Ground state of a quantum graph with one independent loop and nine Dirichlet ends

The wires are AB, AC, BE, CD, DI, EF, FG, GH, HI, AO, BO, CO, DO, EO, FO, GO, HO, IO of length 1. On each, the Hamiltonian is −d²/dx². At an end marked O, ψ = 0. At the vertices A to I, ψ is continuous and its outgoing slopes add up to zero. Bound the lowest level λ₁.

Bounds are rounded outwards (lower ones down, upper ones up), and the tabulated energies are rounded up. Gaps come from the printed bounds.

The total length is 18, and every point has two routes to O that share no wire, so rearrangement onto an interval gives λ₁ ≥ π²/324 ≥ 0.0304.

The torsion function w solves −w″ = 1. Its vertex values, named after the vertices, obey Σ(own − neighbour's)/ℓ = Σℓ/2, summed over a vertex's wires, of lengths ℓ:

6A − 2B − 2C = 3
−2A + 6B − 2E = 3
−2A + 6C − 2D = 3
−2C + 6D − 2I = 3
−2B + 6E − 2F = 3
−2E + 6F − 2G = 3
−2F + 6G − 2H = 3
−2G + 6H − 2I = 3
−2D − 2H + 6I = 3

So (A, B, C, D, E, F, G, H, I) = (3, 3, 3, 3, 3, 3, 3, 3, 3)/2.

wire | ℓ | w, with x from the first end | maximum | ∫w | ∫w²
AB | 1 | 3/2 + x/2 − x²/2 | 13/8 at x = 1/2 | 19/12 | 2.50833
AC | 1 | 3/2 + x/2 − x²/2 | 13/8 at x = 1/2 | 19/12 | 2.50833
BE | 1 | 3/2 + x/2 − x²/2 | 13/8 at x = 1/2 | 19/12 | 2.50833
CD | 1 | 3/2 + x/2 − x²/2 | 13/8 at x = 1/2 | 19/12 | 2.50833
DI | 1 | 3/2 + x/2 − x²/2 | 13/8 at x = 1/2 | 19/12 | 2.50833
EF | 1 | 3/2 + x/2 − x²/2 | 13/8 at x = 1/2 | 19/12 | 2.50833
FG | 1 | 3/2 + x/2 − x²/2 | 13/8 at x = 1/2 | 19/12 | 2.50833
GH | 1 | 3/2 + x/2 − x²/2 | 13/8 at x = 1/2 | 19/12 | 2.50833
HI | 1 | 3/2 + x/2 − x²/2 | 13/8 at x = 1/2 | 19/12 | 2.50833
AO | 1 | 3/2 − x − x²/2 | 3/2 at A | 5/6 | 0.88333
BO | 1 | 3/2 − x − x²/2 | 3/2 at B | 5/6 | 0.88333
CO | 1 | 3/2 − x − x²/2 | 3/2 at C | 5/6 | 0.88333
DO | 1 | 3/2 − x − x²/2 | 3/2 at D | 5/6 | 0.88333
EO | 1 | 3/2 − x − x²/2 | 3/2 at E | 5/6 | 0.88333
FO | 1 | 3/2 − x − x²/2 | 3/2 at F | 5/6 | 0.88333
GO | 1 | 3/2 − x − x²/2 | 3/2 at G | 5/6 | 0.88333
HO | 1 | 3/2 − x − x²/2 | 3/2 at H | 5/6 | 0.88333
IO | 1 | 3/2 − x − x²/2 | 3/2 at I | 5/6 | 0.88333

For a positive function, the least value of −w″/w is a lower bound (Barta), so λ₁ ≥ 1/max w ≥ 0.6153. As a trial state, w gives λ₁ ≤ ∫w/∫w² ≈ 21.750/30.525, at most 0.7126.

A bound on λ₂ comes from the trace of the Green function. Between vertices it is the inverse R of the conductance matrix, and 76R has the lower triangle

A: 34
B: 13 34
C: 13 5 34
D: 5 2 13 34
E: 5 13 2 1 34
F: 2 5 1 1 13 34
G: 1 2 1 2 5 13 34
H: 1 1 2 5 2 5 13 34
I: 2 1 5 13 1 2 5 13 34

Setting ψ = 0 at all vertices lowers no level, and reduces Σ1/λₙ by T = Σℓ(Rᵤᵤ + Rᵤᵥ + Rᵥᵥ)/3 = (81 + 81 + 81 + 81 + 81 + 81 + 81 + 81 + 81 + 34 + 34 + 34 + 34 + 34 + 34 + 34 + 34 + 34)/228 = 345/76. It leaves the lowest levels π² and π². So 1/λ₁ ≤ T + 1/π², or λ₁ ≥ 0.2154, and 1/λ₂ ≤ T + 2/π² − 1/0.7126, or λ₂ ≥ 0.299. That fails to clear 0.7126.

Grounding one more vertex (ψ = 0 there) gives a lowest level of at most λ₂. The new torsion function peaks at 1.581 for A, 1.581 for B, 1.581 for C, 1.581 for D, 1.581 for E, 1.581 for F, 1.581 for G, 1.581 for H and 1.581 for I. With A grounded it has B = 63/68, C = 63/68, D = 87/68, E = 87/68, F = 24/17, G = 99/68, H = 99/68, I = 24/17 and peaks on GH, so Barta gives λ₂ ≥ 0.632.

The energy of w is 21.750/30.525 ≈ 0.7125, and its variance is 18/30.525 − 0.7125² ≈ 0.0820. Temple's inequality needs λ₂ above that energy, so 0.632 is of no use with w. Each further step solves −v″ = w and replaces w by v. The table gives its energy and variance, and Temple's bound both with λ₂ ≥ 0.632 and with λ₂ ≥ 1.06, which an exact count of levels proves.

step | upper | variance | lower, with 0.632 | with 1.06 | smaller gap/upper | time so far
1 | 0.7126 | 0.0820 | no bound | 0.4765 | 33% | <1 ms
2 | 0.70742 | 0.00022 | no bound | 0.70679 | 0.089% | 3 ms
3 | 0.7073967 | 1.1×10⁻⁶ | no bound | 0.7073935 | 0.00045% | 5 ms
4 | 0.7073965093 | 5.6×10⁻⁹ | no bound | 0.707396493 | 2.3×10⁻⁶% | 6 ms